The hyperfine ground state of a quantum dot with 34 nuclei

A spin 1/2, S₁, has H = Σ A S₁·I (model values, MHz) with 4 × ²⁷Al (I = 5/2, A = 40), 6 × ¹¹⁵In (I = 9/2, A = 15), 12 × ⁷¹Ga (I = 3/2, A = 10) and 12 × ⁷⁵As (I = 3/2, A = 8). Bound the lowest energy E₀.

Bounds are rounded outwards (lower ones down, upper ones up), term by term in the sums for δ. Errors come from the printed bounds.

E₀ is at least the sum of the minima of H's parts, and for spins a ≤ b a dot product lies between −a(b+1) and ab. Nucleus by nucleus, E₀ ≥ −4×40×(1/2)×(5/2 + 1) − 6×15×(1/2)×(9/2 + 1) − 12×10×(1/2)×(3/2 + 1) − 12×8×(1/2)×(3/2 + 1) = −797.5.

Call the groups' total spins S₂ to S₅. A star of bonds has no sign problem, so by Perron–Frobenius the ground state has each at its largest size, K = 4×5/2 = 10 for S₂, 6×9/2 = 27 for S₃, 12×3/2 = 18 for S₄ and 12×3/2 = 18 for S₅. Lieb–Mattis gives its total spin, S = |10 + 27 + 18 + 18 − 1/2| = 145/2. The collinear state gives E₀ ≤ −(1/2)×(40×10 + 15×27 + 10×18 + 8×18) = −564.5, and group by group E₀ ≥ −40×(1/2)×(10 + 1) − 15×(1/2)×(27 + 1) − 10×(1/2)×(18 + 1) − 8×(1/2)×(18 + 1) = −601.

Slice the couplings into nested layers, each with one coupling to a sum of spins S(…):
  25 S₁·S₂ ≥ −25×(1/2)×(10 + 1) = −137.5
  5 S₁·S(2,3) ≥ −5×(1/2)×(37 + 1) = −95
  2 S₁·S(2,3,4) ≥ −2×(1/2)×(55 + 1) = −56
  8 S₁·S(2,3,4,5) ≥ −8×(1/2)×(73 + 1) = −296
So E₀ ≥ −584.5.

For spin 1/2 and A > 0 the ground state has every group up and the central spin down, mixed with single flip-flops. Its energy is −ΣAK/2 − δ, where the secular equation reads δ = Σ A²K/(2ΣAK + 2δ − A). Here 2ΣAK = 2258 and A²K = 40²×10 = 16000, 15²×27 = 6075, 10²×18 = 1800, 8²×18 = 1152. The right side falls with δ, so upper and lower bounds alternate, starting from half the largest A:
  δ ≤ 20 gives δ ≥ 16000/2258 + 6075/2283 + 1800/2288 + 1152/2290 ≥ 7.08 + 2.66 + 0.78 + 0.5 = 11.02
  δ ≥ 11.02 gives δ ≤ 16000/2240.04 + 6075/2265.04 + 1800/2270.04 + 1152/2272.04 ≤ 7.15 + 2.69 + 0.8 + 0.51 = 11.15
  δ ≤ 11.15 gives δ ≥ 16000/2240.3 + 6075/2265.3 + 1800/2270.3 + 1152/2272.3 ≥ 7.141 + 2.681 + 0.792 + 0.506 = 11.12
  δ ≥ 11.12 gives δ ≤ 16000/2240.24 + 6075/2265.24 + 1800/2270.24 + 1152/2272.24 ≤ 7.143 + 2.682 + 0.793 + 0.507 = 11.125
So E₀ ≥ −(2258/4 + 11.125) = −575.625, and E₀ ≤ −575.62.

From above, couple spins of sizes a and b to c (a ⊗ b → c), step by step. In a coupled state Sᵢ acts as gᵢS(X) (projection theorem), with g = 1 at first. Joining X to Y adds the energy G times the product S(X)·S(Y), where G = Σ A gᵢgⱼ over the bonds between them:
  Align S(2,3,4,5) to 73: g = 10/73 for spin 10, 18/73 for spin 18 and 27/73 for spin 27.
  S₁ with S(2,3,4,5), 1/2 ⊗ 73 → 145/2: product (5328.75 − 0.75 − 5402)/2 = −37, G = 40×(10/73) + 15×(27/73) + 10×(18/73) + 8×(18/73) = 1129/73, energy −41773/73.
So E₀ ≤ −41773/73, with S = 145/2.

Diagonalizing 5 states certifies −575.6238 ≤ E₀ ≤ −575.6237 MHz. Measured from the upper end, and relative to the 11.1237 that it gains below the collinear state, the errors are 1995% for nuclei, 228% for groups, 80% for layers, 0.012% for δ's lower bound on E₀ and 30% for the coupled state. At total Sᶻ = 145/2, ⟨Sᶻ⟩ ≈ −0.490 for S₁, 9.994 for S₂, 26.998 for S₃, 17.999 for S₄ and 18.000 for S₅, which add up to it apart from rounding.